The lowest band of a two-dimensional electron in a reversing magnetic field

H = −∂²/∂x² + (−i∂/∂y − A(x))² acts in the continuum plane. The field B = A′ is 1 for x < 0, 0 for 0 < x < 1, −0.5 for 1 < x < 2 and 1 for x > 2, and A(0) = 0. Enclose E, the bottom of the spectrum.

Bounds are rounded outwards (lower ones down, upper ones up), and the least values of G and the parabolas' minima are rounded down. Gaps come from the printed numbers.

Here A = x, 0, −½x + 0.5 and x − 2.5 in turn. For ψ = e^(iky)f(x), the potential for f is (A − k)², with lowest level E(k). The commutator of the two velocities gives H ≥ B ≥ −0.5. Keeping some kinetic energy, H ≥ −0.75∂²/∂x² + ½B, a potential with steps 0.5, 0, −0.25 and 0.5 whose spectrum starts above 0.237.

From above, take f = 8 + 2x − x² on −2 < x < 4, and 0 elsewhere.
x | ∫f² | ∫f′² | ∫Af² | ∫A²f²
−2 to 0 | 272/5 | 104/3 | −464/15 | 2816/105
0 to 1 | 376/5 | 4/3 | 0 | 0
1 to 2 | 376/5 | 4/3 | −217/12 | 206/35
2 to 4 | 272/5 | 104/3 | 56/15 | 332/35
The best k is ⟨A⟩ ≈ −0.1747, with energy 0.2778 + 0.1628 − 0.0305, so E ≤ 0.411.

At k = −0.1, for any continuous F, expanding ∫(f′ + Ff)² ≥ 0 bounds E(k) by the least of G = F′ − F² + (A + 0.1)².
x | F | G | least
below −1 | −0.24 + 0.9x | 0.8524 + 0.632x + 0.19x² | 0.326
−1 to −0.75 | −0.34 + 0.8x | 0.6944 + 0.744x + 0.36x² | 0.310
−0.75 to −0.5 | −0.37 + 0.76x | 0.6331 + 0.7624x + 0.4224x² | 0.298
−0.5 to −0.25 | −0.39 + 0.72x | 0.5779 + 0.7616x + 0.4816x² | 0.317
−0.25 to 0 | −0.42 + 0.6x | 0.4336 + 0.704x + 0.64x² | 0.297
0 to 0.25 | −0.42 + 0.48x | 0.3136 + 0.4032x − 0.2304x² | 0.313
0.25 to 0.5 | −0.39 + 0.36x | 0.2179 + 0.2808x − 0.1296x² | 0.280
0.5 to 0.75 | −0.37 + 0.32x | 0.1931 + 0.2368x − 0.1024x² | 0.285
0.75 to 1 | −0.37 + 0.32x | 0.1931 + 0.2368x − 0.1024x² | 0.313
1 to 1.25 | −0.37 + 0.32x | 0.5431 − 0.3632x + 0.1476x² | 0.319
1.25 to 1.5 | −0.37 + 0.32x | 0.5431 − 0.3632x + 0.1476x² | 0.319
1.5 to 1.75 | −0.31 + 0.28x | 0.5439 − 0.4264x + 0.1716x² | 0.290
1.75 to 2 | −0.24 + 0.24x | 0.5424 − 0.4848x + 0.1924x² | 0.283
2 to 2.25 | −0.56 + 0.4x | 5.8464 − 4.352x + 0.84x² | 0.306
2.25 to 2.5 | −0.83 + 0.52x | 5.5911 − 3.9368x + 0.7296x² | 0.309
2.5 to 2.75 | −0.83 + 0.52x | 5.5911 − 3.9368x + 0.7296x² | 0.280
2.75 to 3 | −0.83 + 0.52x | 5.5911 − 3.9368x + 0.7296x² | 0.282
above 3 | −1.97 + 0.9x | 2.7791 − 1.254x + 0.19x² | 0.710
So E(−0.1) ≥ 0.280, against an uncertified estimate of 0.346.

Outside −3 ≤ k ≤ 2.5, |A − k| ≥ 2.5 for 0 ≤ x ≤ 2. Any zero of A − k then has 2.5 magnetic lengths of uniform field on each side. Cut out with Neumann ends, that oscillator starts above 0.98|B|, and the potential is higher everywhere else, so E(k) ≥ 0.98. In between, E(k) − k² is a minimum of functions linear in k, so it's concave and lies above its chords. Fine step potentials bound E(k) at each node:
k | E(k) ≥ | parabola below E back to the last node (rounded) | its minimum
−3 | 0.999 | – | –
−2.2 | 0.998 | k² + 5.1988k + 7.5953 | 0.838 at −2.60
−1.4 | 0.957 | k² + 3.5488k + 3.9653 | 0.816 at −1.77
−0.5 | 0.443 | k² + 1.3289k + 0.8574 | 0.415 at −0.66
−0.2 | 0.346 | k² + 0.3767k + 0.3813 | 0.346 at −0.2
0 | 0.361 | k² + 0.2750k + 0.3610 | 0.342 at −0.14
0.3 | 0.499 | k² + 0.1600k + 0.3610 | 0.361 at 0
1.1 | 0.964 | k² − 0.81875k + 0.65463 | 0.487 at 0.41
2.5 | 0.999 | k² − 3.5750k + 3.6865 | 0.491 at 1.79
The weakest stretch, −0.2 to 0, gives E ≥ 0.342.

Finite elements at k = −0.146 give E ≤ 0.344590. Adding nodes where the bound is weakest, with each E(k) bounded to five places:
nodes | weakest k | lower | gap/max abs(B) | seconds
2 | −0.25 | −6.6 | 6.9 | 0.8
4 | 1.12 | −0.9 | 1.2 | 1
7 | −0.17 | 0.333 | 0.012 | 2
11 | −0.13 | 0.344512 | 7.8e-5 | 3
12 | −0.15 | 0.344559 | 3.1e-5 | 4
With 12 nodes, the parabolas stay above the unrounded upper bound outside [−0.2, −0.14], so any minimizing k lies there.

At k = −0.146, ⟨x⟩ ≈ 1.09, ⟨(A − k)²⟩ ≈ 0.112 and E″ ≈ 1.6, and the regions hold 0.15981, 0.30956, 0.32528 and 0.20535 of the state (uncertified). The band dips at least 0.655 below the bulk Landau level 1.